Replacing the long-range repulsion in a C₁₂H₁₂ hydrocarbon with one square by a short-range lower bound

The molecule is C₁₂H₁₂, with the SMILES C=CC(=C)C=CC(=C)C1=CC=C1. Its 12 carbons, numbered in that order, have one π orbital each, and the 12 bonds are 1–2–3–4, 5–6–7–8, 9–10–11–12, 3–5, 7–9 and 9–12. The Hamiltonian is H = −Σ tᵢⱼhᵢⱼ + U Σ nᵢ↑nᵢ↓ + Σ Vᵢⱼ(nᵢ − 1)(nⱼ − 1), where hᵢⱼ = Σσ (c†ᵢσ cⱼσ + h.c.) hops along a bond. The hopping tᵢⱼ is 2.6 eV on 1–2, 3–4, 5–6 and 7–8, 2.2 eV on 2–3, 3–5, 6–7 and 7–9, and 2.4 eV on the other bonds, with U = 8 eV. The geometry is idealized as flat, with bonds of 1.4 Å, regular rings, radial bonds from the rings and 120° angles in the chains; 1–2–3–5, 2–3–5–6, 3–5–6–7, 5–6–7–9 and 6–7–9–10 are trans. The last sum has each pair of atoms once. At r Å apart, Vᵢⱼ is the screened form U/(2√(1 + 0.6117r²)) rounded to 0.01 eV, which at the shortest distances gives 2.70 eV at 1.40 Å, 2.17 eV at 1.98 Å and 1.87 eV at 2.42 Å.

E₀ is the lowest energy of this finite Pariser–Parr–Pople model with 12 π electrons. How much of the repulsion can a short-range model keep, while staying below it as an operator?

Bounds are rounded outwards (lower ones down, upper ones up), and the uniform repulsion W is rounded down. Errors come from the printed numbers.

Up to one-body terms the repulsion is ½Σᵢⱼ Vᵢⱼnᵢnⱼ, with Vᵢᵢ = U. Some of its rows are:
atom 1: 8.00, 2.70, 1.87, 1.66, 1.31, 1.02, 0.82, 0.78, 0.69, 0.59, 0.56, 0.65
atom 2: 2.70, 8.00, 2.70, 1.87, 1.87, 1.31, 1.02, 0.98, 0.82, 0.68, 0.63, 0.75
atom 3: 1.87, 2.70, 8.00, 2.70, 2.70, 1.87, 1.31, 1.16, 1.02, 0.81, 0.76, 0.92
atom 4: 1.66, 1.87, 2.70, 8.00, 1.87, 1.66, 1.16, 0.98, 0.98, 0.78, 0.76, 0.95
atom 5: 1.31, 1.87, 2.70, 1.87, 8.00, 2.70, 1.87, 1.66, 1.31, 0.99, 0.89, 1.09
atom 6: 1.02, 1.31, 1.87, 1.66, 2.70, 8.00, 2.70, 1.87, 1.87, 1.28, 1.15, 1.53

Put xᵢ = nᵢ − 1, so that Σxᵢ = 0; all eigenvalues below are on such neutral vectors. If V − W is positive semidefinite on them, dropping ½x·(V − W)x can only lower the energy. This is Onsager's argument, and it leaves the repulsion W and a one-body potential. The simpler model's ground state, tried in the full H, also gives an upper bound. A uniform on-site W can be as large as V's least eigenvalue, 4.611 eV, whose charge pattern is (0.02, −0.05, 0.15, −0.07, −0.19, 0.31, −0.53, 0.21, 0.53, −0.30, 0.23, −0.30). With W = 4.61 eV, the dropped term's mean in H's numerical ground state is spread over V's eigenvectors as follows.

eigenvalue v | ⟨x²⟩ along it | ½(v − 4.61)⟨x²⟩
4.611 | 0.4888 | 0.0002
4.713 | 0.5301 | 0.027
4.901 | 0.4611 | 0.067
5.150 | 0.4626 | 0.125
5.579 | 0.3914 | 0.190
5.699 | 0.2773 | 0.151
5.986 | 0.3418 | 0.235
6.170 | 0.1999 | 0.156
7.093 | 0.1121 | 0.139
8.799 | 0.0670 | 0.140
12.649 | 0.0243 | 0.098

A small semidefinite program then chooses, for each of three ranges, a W that is positive semidefinite on neutral vectors and makes that mean nearly least, and V − W ⪰ 0 is checked exactly after rounding. The longest-ranged W is not shown. The table has each entry where some W isn't 0.

atom or pair | V | W on-site | W up to one bond
1 | 8.00 | 5.63 | 5.77
2 | 8.00 | 4.57 | 5.34
3 | 8.00 | 4.14 | 5.82
4 | 8.00 | 5.30 | 6.31
5 | 8.00 | 4.63 | 5.02
6 | 8.00 | 5.01 | 5.06
7 | 8.00 | 3.71 | 5.77
8 | 8.00 | 6.04 | 6.26
9 | 8.00 | 4.95 | 4.82
10 | 8.00 | 4.10 | 5.52
11 | 8.00 | 5.34 | 6.36
12 | 8.00 | 4.26 | 5.58
1–2 | 2.70 | 0 | 0.42
2–3 | 2.70 | 0 | 0.53
3–4 | 2.70 | 0 | 0.82
3–5 | 2.70 | 0 | 0.52
5–6 | 2.70 | 0 | 0.04
6–7 | 2.70 | 0 | 0.44
7–8 | 2.70 | 0 | 0.82
7–9 | 2.70 | 0 | 0.40
9–10 | 2.70 | 0 | 0.06
9–12 | 2.70 | 0 | 0.07
10–11 | 2.70 | 0 | 0.73
11–12 | 2.70 | 0 | 0.82

Each interacting model's energy is certified by Barta's inequality in Lieb's cone of spin-reflection-positive states, in about 15 s. The best determinant found, which breaks spin symmetry with |n↑ − n↓| up to 0.69, gives −19.878 eV, which is 2.260 eV above the last row's upper bound. Errors are measured from that bound, as shares of this correlation energy.

W | largest eigenvalue of V − W | dropped term's mean in H's state | Σ⟨nᵢ↑nᵢ↓⟩ in the simpler model | E₀ ≥ | E₀ ≤ | lower bound's error
none (Hartree) | 12.65 | 9.065 | degenerate | −34.145 | – | 531%
uniform on-site | 8.04 | 1.328 | 1.84 | −23.560 | −22.035 | 63%
on-site | 7.96 | 1.045 | 1.79 | −23.257 | −22.056 | 50%
up to one bond | 6.15 | 0.375 | 1.72 | −22.528 | −22.123 | 17%
up to two bonds | 4.09 | 0.211 | 1.70 | −22.356 | −22.132 | 9.6%
all of V | 0.00 | 0.000 | 1.68 | −22.139 | −22.138 | –

Cutting V off in the fluctuations x, while keeping the one-body potential, isn't safe. Taking U alone or U and the bonds' Vᵢⱼ as W leaves least eigenvalues of −3.39 and −3.78 eV in V − W, and gives energies of about −18.308 and −21.956 eV, both above E₀.